The one-dimensional soft-Coulomb model of [Li–H]⁺

Three electrons on a continuous line repel by w(r) = 1/√(r² + 0.5625), in atomic units. Fixed nuclei of charges 3 and 1 at x = −3 and 3 attract each with v(x) = −3/√((x + 3)² + 0.5625) − 1/√((x − 3)² + 0.5625). E is the lowest doublet, and E′ the lowest quartet. Nuclear repulsion is not included.

Bounds, including those on v, orbital energies and Onsager's cost, are rounded outwards (lower ones down, upper ones up). Gaps and the percentage recovered come from the printed numbers.

Cutting the line at ±12 with Neumann conditions can only lower E, and v ≥ −0.399 outside. With one, two or three electrons out there, their repulsion dropped and the rest bounded as below, the energy is at least −5.357 − 0.399 = −5.756, −3.179 − 2 × 0.399 = −3.977 or −3 × 0.399 = −1.197. So a lower bound for |x| < 12 holds on the whole line, up to −5.756.

At the nuclei, v(−3) = −4 − 1/√36.5625 = −4.165 and v(3) = −3/√36.5625 − 4/3 = −1.829. Inside the cuts, orbitals 1 to 6 have energies of at least −3.179, −1.800, −1.377, −1.184, −0.879, −0.673. Dropping w gives E ≥ −2 × 3.179 − 1.800 = −8.158.

Onsager: w is positive definite, so the three electrons with countercharges 1.7 and 0.5 at −3 and 3 have energy ≥ 0, self-terms included. In place of their repulsion, v becomes −1.3/√((x + 3)² + 0.5625) − 0.5/√((x − 3)² + 0.5625), at a cost of ½(3 + 1.7² + 0.5²)w(0) + 0.85w(6) ≤ 4.234. The new levels inside the cuts give E ≥ −2 × 1.241 − 0.621 − 4.234 = −7.337, recovering 46% of w's effect (about 1.79).

A preliminary trial state gives E ≤ −6.36. Bazley's inequality w ≥ P[P(w + c)⁻¹P]⁻¹P − c holds for any projection P and shift c > 0. If P keeps the orbital products with energy under the cutoff −6.36 + 3c, all others stay at or above −6.36, and a finite matrix gives the bound. Projected singly, the pairs in the orbitals (1,1,2), even or odd under exchange, would trade means for harmonic means:
pair | number | ⟨w⟩ | 1/⟨1/(w + 0.2)⟩ − 0.2
(1,1) even | 1 | 1.025 | 0.960
(1,2) odd | 1.5 | 0.767 − 0.121 ≈ 0.646 | 0.590
(1,2) even | 0.5 | 0.767 + 0.121 ≈ 0.888 | 0.787
First order is about −8.158 + 1.025 + 1.5 × 0.646 + 0.5 × 0.888 ≈ −5.720. The cutoff −5.76 keeps 21 doublets and gives −6.413. The best trial state's main configurations in the first eight orbitals have these uncertified weights.
orbitals | energy | in that matrix's lowest state | in the best trial state
(1,1,3) | −2 × 3.179 − 1.377 = −7.735 | 0.9427 | 0.9319
(1,1,4) | −2 × 3.179 − 1.184 = −7.542 | 0.0428 | 0.0427
(1,1,5) | −2 × 3.179 − 0.879 = −7.237 | 0.0073 | 0.0073
(1,3,4) | −3.179 − 1.377 − 1.184 = −5.740 | left out | 0.0054
(1,1,2) | −2 × 3.179 − 1.800 = −8.158 | 0.0055 | 0.0054
(2,2,3) | −2 × 1.800 − 1.377 = −4.977 | left out | 0.0026
(1,1,6) | −2 × 3.179 − 0.673 = −7.031 | 0.0012 | 0.0012
all others | – | 0.0005 | 0.0035

Rayleigh–Ritz with walls at ±12 gives upper bounds, and gaps are relative to w's effect, 1.79.
c | cutoff | Neumann states | lower | upper | gap | time
0.2 | −5.76 | 21 | −6.413 | −6.347 | 3.7% | 30 ms
0.5 | −4.86 | 60 | −6.385 | −6.365 | 1.1% | 50 ms
1 | −3.36 | 225 | −6.3765 | −6.3695 | 0.39% | 80 ms
2 | −0.36 | 1399 | −6.3727 | −6.3712 | 0.084% | 1.1 s
With fewer states, Neumann cuts at ±5 give −6.437 inside but only −6.915 outside, and walls there give −6.308. Neumann cuts at ±7 give −6.375 inside and −6.194 outside, and walls there give −6.370. Altogether −6.3727 ≤ E ≤ −6.3712.

The same method encloses the other state.
state | bound without w (inside the cuts) | main orbitals and weight | lower | upper | minus E
lowest quartet | −6.356 | (1,2,3), 92% | −5.35739 | −5.35660 | [1.01381, 1.01610]

Moving the two nuclei gives:
distance | nuclear repulsion | that plus E | E′ − E
5 | 3w(5) = 0.5934 | [−5.8809, −5.8780] | [1.0181, 1.0228]
5.5 | 3w(5.5) = 0.5405 | [−5.8791, −5.8761] | [1.0146, 1.0194]
6 | 3w(6) = 0.49614 | [−5.8766, −5.8750] | [1.01381, 1.01610]
6.5 | 3w(6.5) = 0.4585 | [−5.8795, −5.8723] | [1.0103, 1.0193]
7.5 | 3w(7.5) = 0.3980 | [−5.8782, −5.8709] | [1.0093, 1.0185]